Proving the ground-state spin of an eight-dot piece of the triangular lattice as the repulsion varies

The dots, with one orbital each, lie on a triangular grid:

 1   2       3
   4   5   6   7
             8

The 11 nearest-neighbour bonds are 1–2, 4–5–6–7–8, 1–4, 2–4, 2–5, 3–6, 3–7 and 6–8. The Hamiltonian is H = −t Σ hᵢⱼ + U Σ nᵢ↑nᵢ↓ + Σ Vᵢⱼnᵢnⱼ, where hᵢⱼ = Σσ (c†ᵢσ cⱼσ + h.c.) hops along a bond. Here t = −1, so energies are in units of |t|. The last sum has each pair of dots once. At r spacings apart, Vᵢⱼ is 2/r rounded to 0.01.

E(S) is the finite model's lowest energy with seven electrons and total spin S. Which spin is lowest at each point of 12 ≤ U ≤ 24?

Lower bounds are rounded down, intervals where the spin is proved are rounded inwards, and those that contain a crossing outwards. Percentages come from the printed intervals.

The one-electron levels are −2, −1.446, −1 (twice), 0, 0.203, 2.370 and 2.872, so seven free electrons leave an open shell, with three in the two orbitals at −1. Values on a grid prove nothing in between, but each E is a minimum of functions linear in U, and so is concave. It therefore lies above the chord through any two lower bounds, between their points, and below the straight line ⟨H(U)⟩ of any one trial state, whose slope is that state's number of doubly occupied sites. The lower bounds below come from verified Cholesky factorizations (the numbers of multiplets are 2352 for S = 1/2 and 1344 for S = 3/2; 14 s in all), and the lines from the lowest state at each point, rounded upwards.

U | E(1/2) ≥ | line above E(1/2) | E(3/2) ≥ | line above E(3/2) | other spins ≥
12 | 22.8995 | 21.2198 + 0.14U | 23.0001 | 21.6523 + 0.1124U | 23.3552
16 | 23.3160 | 22.0845 + 0.077U | 23.3342 | 22.3434 + 0.062U | 23.6007
18 | 23.4509 | 22.3991 + 0.0585U | 23.4438 | 22.5722 + 0.0485U | 23.6789
20 | 23.5519 | 22.6776 + 0.0438U | 23.5305 | 22.7538 + 0.0389U | 23.7401
24 | 23.6938 | 22.9967 + 0.0291U | 23.6589 | 23.0228 + 0.0266U | 23.8295

The lines above E(3/2) from U = 20 and 24 meet at U ≈ 21.870, at a height of 23.6045. The nearest rival chord, under E(1/2), is at 23.6182 there and clears both ends too, so S = 3/2 on that whole interval. Between U = 16 and 18, the chord under E(3/2) minus the line 22.0845 + 0.077U above E(1/2) goes from 0.0177 to −0.0267, which gives S = 1/2 from 16 up to 16.79. Between U = 18 and 16, the chord under E(1/2) minus the line 22.5722 + 0.0485U above E(3/2) goes from 0.0057 to −0.0322, which gives S = 3/2 from 18 down to 17.70. The points were chosen one at a time, each near the middle of a long stretch that was still open. Using every interval's chords and the lines from its two ends, they decide this much:

point added | proved | share of the range left open
12 and 24 | S = 1/2 on (12, 13.17); S = 3/2 on (23.18, 24) | 83%
20 | S = 1/2 on (12, 13.36); S = 3/2 on (19.53, 24) | 51%
16 | S = 1/2 on (12, 16.63); S = 3/2 on (19, 24) | 20%
18 | S = 1/2 on (12, 16.79); S = 3/2 on (17.7, 24) | 7.6%

The doublet and the quartet cross somewhere in 16.79 ≤ U ≤ 17.70. At U = 18 their lines' slopes are 0.0585 and 0.0485, so raising U favours the quartet.